Shooting with a truncated series for a Coulomb-plus-quadratic potential on the half-line

(a) A particle on the half-line x > 0, with ψ(0) = 0, has H = −d²/dx² + V with V = x²/5 − 16/x (ħ²/2m = 1). E₀ is its lowest energy. Enclose E₀ with a few terms of a Taylor series.
(b) As in (a), with V = x² − 16/x.

(a) Writing ψ = xf(x) makes f a radial function in 3 dimensions, with ∇²f = f″ + 2f′/x and weight x².

Solve (H − E)Pφ = 0 by a series P = Σcₙxⁿ with c₀ = 1, and cut it off, leaving (H − E)Pφ = Rφ. If P > 0 and R ≥ 0, Barta's inequality gives E₀ ≥ E. If R ≤ 0 up to a first zero of P, then Pφ cut off there is a trial state, and E₀ ≤ E.

With E = −64 and φ = e^(−8x), n(n + 1)cₙ = (16n − 16)cₙ₋₁ + (1/5)cₙ₋₄. So c₁ = 0/2 = 0 and c₂ = 0/6 = 0. Stopping there,
  P = 1 > 0
  R = x²/5 ≥ 0
so E₀ ≥ −64.

With E = −639/10 and φ = e^(−7x), n(n + 1)cₙ = (14n − 16)cₙ₋₁ + (149/10)cₙ₋₂ + (1/5)cₙ₋₄. So c₁ = (−2)/2 = −1, c₂ = (−12 + 149/10)/6 = 29/60 and c₃ = (377/30 − 149/10)/12 = −7/36. Stopping there,
  P(2) = 1 − 2 + 29/15 − 14/9 < 0
  −R = 7x⁵/180 − 29x⁴/300 + 223x³/72 + 677x²/1800 = (7/180)x³(x − 87/70)² + 382681x³/126000 + 677x²/1800 ≥ 0 up to x = 2
so E₀ ≤ −639/10 = −63.9.

So −64.000 ≤ E₀ ≤ −63.900, a gap of 0.16% of the kinetic energy (64.0). Numerically (uncertified) E₀ ≈ −63.9906. On the same scale the lower bound misses it by 0.015%, and the upper by 0.14%.

(b) With E = −64 and φ = e^(−8x), n(n + 1)cₙ = (16n − 16)cₙ₋₁ + cₙ₋₄. So c₁ = 0/2 = 0 and c₂ = 0/6 = 0. Stopping there,
  P = 1 > 0
  R = x² ≥ 0
so E₀ ≥ −64.

With E = −639/10 and φ = e^(−8x), n(n + 1)cₙ = (16n − 16)cₙ₋₁ − (1/10)cₙ₋₂ + cₙ₋₄. So c₁ = 0/2 = 0, c₂ = (−1/10)/6 = −1/60 and c₃ = (−8/15)/12 = −2/45. Stopping there,
  P(4) = 1 − 4/15 − 128/45 < 0
  −R = 2x⁵/45 + x⁴/60 − x³/225 + 679x²/600 = (2/45)x³(x + 3/16)² + x²(679/600 − 173x/28800) ≥ 0 up to x = 4
so E₀ ≤ −639/10 = −63.9.

So −64.000 ≤ E₀ ≤ −63.900, a gap of 0.16% of the kinetic energy (64.1). Numerically (uncertified) E₀ ≈ −63.9532. On the same scale the lower bound misses it by 0.073%, and the upper by 0.083%.